The best order of 7 unequal screened charges in a linear harmonic trap

7 classical particles move on the x axis: 3 of kind A (charge q = 1, trap energy 0.5x²), 2 of kind B (charge q = 2, trap energy 2x²) and 2 of kind C (charge q = 4, trap energy x²). A pair at distance r adds qq′ exp(−r)/r. Find the order in the ground state, and enclose its energy E₀.

Bounds, including the cost of other orders, are rounded outwards (lower ones down, upper ones up), and the closest rival's energy down and its slack up. Percentages come from the printed bounds.

Clusters first. Write each trap energy as kx²/2. The k total 15, so Lagrange's identity bounds the trap energy below by Σ_pairs kk′r²/30, and each pair can be minimized alone.
pair | number | energy | best r | minimum
AA | 3 | (1/30)r² + exp(−r)/r | 1.876 | 0.1990
AB | 6 | (2/15)r² + 2 exp(−r)/r | 1.584 | 0.5936
AC | 6 | (1/15)r² + 4 exp(−r)/r | 2.2 | 0.5241
BB | 1 | (8/15)r² + 4 exp(−r)/r | 1.324 | 1.7388
BC | 4 | (4/15)r² + 8 exp(−r)/r | 1.876 | 1.5918
CC | 1 | (2/15)r² + 16 exp(−r)/r | 2.552 | 1.3569
So E₀ ≥ 16.76. The sum of a triple's three such pair energies has the minimum (certified as below) AAA 0.763 (×1), ABA 1.507 (×6), AAC 1.547 (×6), ABB 3.309 (×3), ABC 2.937 (×12), CAC 2.920 (×3), BBC 5.676 (×2), CBC 4.945 (×2). Each pair lies in 5 triples, and dividing the total by 5 gives E₀ ≥ 18.85. The 35 clusters of 4, divided by 10, give 21.20. The 21 clusters of 5, divided by 10, give 23.36.

In a fixed order each pair energy is convex in x′ − x, so it lies above its tangent at trial positions, a constant force qq′ e⁻ʳ(1 + r)/r². The particles then decouple. With G the net force on one from the others, minimizing kx²/2 − Gx gives E ≥ E_trial − Σ (kx − G)²/(2k) for that whole order. Take CAABBAC at −2.4, −1.4, −0.87, −0.22, 0.54, 1.25, 2.27. For each later particle, a row gives the distance, the pair energy and the force on that particle.
C₁ | 1, 1.4715, 2.943 | 1.53, 0.5661, 0.936 | 2.18, 0.4148, 0.605 | 2.94, 0.1439, 0.193 | 3.65, 0.0285, 0.036 | 4.67, 0.0321, 0.039
A₂ | 0.53, 1.1106, 3.206 | 1.18, 0.5208, 0.962 | 1.94, 0.1481, 0.225 | 2.65, 0.0267, 0.037 | 3.67, 0.0278, 0.035
A₃ | 0.65, 1.6063, 4.078 | 1.41, 0.3463, 0.592 | 2.12, 0.0566, 0.083 | 3.14, 0.0551, 0.073
B₄ | 0.76, 2.4614, 5.7 | 1.47, 0.3128, 0.526 | 2.49, 0.2664, 0.373
B₅ | 0.71, 1.3849, 3.335 | 1.73, 0.8198, 1.294
A₆ | 1.02, 1.4141, 2.8
particle | G | kx | slack
C₁ | −4.752 | −4.8 | 0.00058
A₂ | −1.522 | −1.4 | 0.0074
A₃ | −0.684 | −0.87 | 0.017
B₄ | −0.954 | −0.88 | 0.00068
B₅ | 2.081 | 2.16 | 0.00078
A₆ | 1.217 | 1.25 | 0.00054
C₇ | 4.614 | 4.54 | 0.0014
The rows' pair energies sum to 2.6569 + 1.834 + 2.0643 + 3.0406 + 2.2047 + 1.4141, and the trap adds 13.7326. The minimum for CAABBAC is therefore in [26.918, 26.948].

trial for CAABBAC | lower | upper | gap/E₀
equal spacing 0.8 from −2.5, matched to the equilibrium | 6 | 29 | 85%
equilibrium rounded to 0.1 | 24.8 | 27.1 | 8.5%
equilibrium rounded to 0.01 | 26.918 | 26.948 | 0.11%
equilibrium rounded to 0.001 | 26.94609 | 26.94627 | 0.00067%
Measured from the final upper bound, the cluster bounds leave 38%, 30%, 21% and 13%.

The closest rival, CABABAC, taken at −2.3, −1.3, −0.6, 0, 0.6, 1.3, 2.3, has the unbalanced forces −0.2441, 0.1078, 0.0477, 0, −0.0477, −0.1078, 0.2441, so it can't go below its energy less its slack, 27.383 − 0.042 = 27.341. Certifying all 108 orders (up to reflection) at their equilibria, in interval arithmetic, took 0.2 s. The table has the lowest 14 and the highest two.
rank | order | spacings | E, at least
1 | CAABBAC | 1.00, 0.54, 0.64, 0.76, 0.71, 1.03 | 26.94625
2 | CABABAC | 1.02, 0.70, 0.60, 0.60, 0.70, 1.02 | 27.378
3 | ACABBAC | 1.05, 0.91, 0.66, 0.76, 0.71, 1.03 | 27.696
4 | ACBBAAC | 1.07, 1.12, 0.76, 0.64, 0.54, 0.99 | 27.738
5 | CAAABBC | 0.98, 0.52, 0.49, 0.61, 0.77, 1.27 | 27.758
6 | CAABABC | 0.99, 0.53, 0.64, 0.60, 0.61, 1.25 | 27.825
7 | ACBABAC | 1.06, 1.10, 0.60, 0.60, 0.70, 1.02 | 28.18
8 | AACBBAC | 0.68, 0.91, 1.03, 0.76, 0.71, 1.02 | 28.31
9 | CABAABC | 1.01, 0.70, 0.58, 0.46, 0.59, 1.24 | 28.34
10 | ACABBCA | 1.05, 0.91, 0.66, 0.76, 1.12, 1.07 | 28.49
11 | ACAABBC | 1.04, 0.88, 0.50, 0.61, 0.77, 1.27 | 28.51
12 | ACABABC | 1.05, 0.90, 0.65, 0.60, 0.61, 1.25 | 28.58
13 | AAABBCC | 0.68, 0.58, 0.69, 0.76, 1.03, 1.42 | 28.65
14 | ACBABCA | 1.06, 1.10, 0.60, 0.60, 1.10, 1.06 | 28.99
107 | BAAACCB | 0.57, 0.44, 0.43, 0.72, 1.11, 0.90 | 41.68
108 | BAACCAB | 0.57, 0.45, 0.72, 1.10, 0.74, 0.59 | 41.93
The first equilibrium's energy is at most 26.94626. So 26.94625 ≤ E₀ ≤ 26.94626, and the ground state is CAABBAC. Any inequivalent order costs at least 0.43 more, about 1.6% of E₀.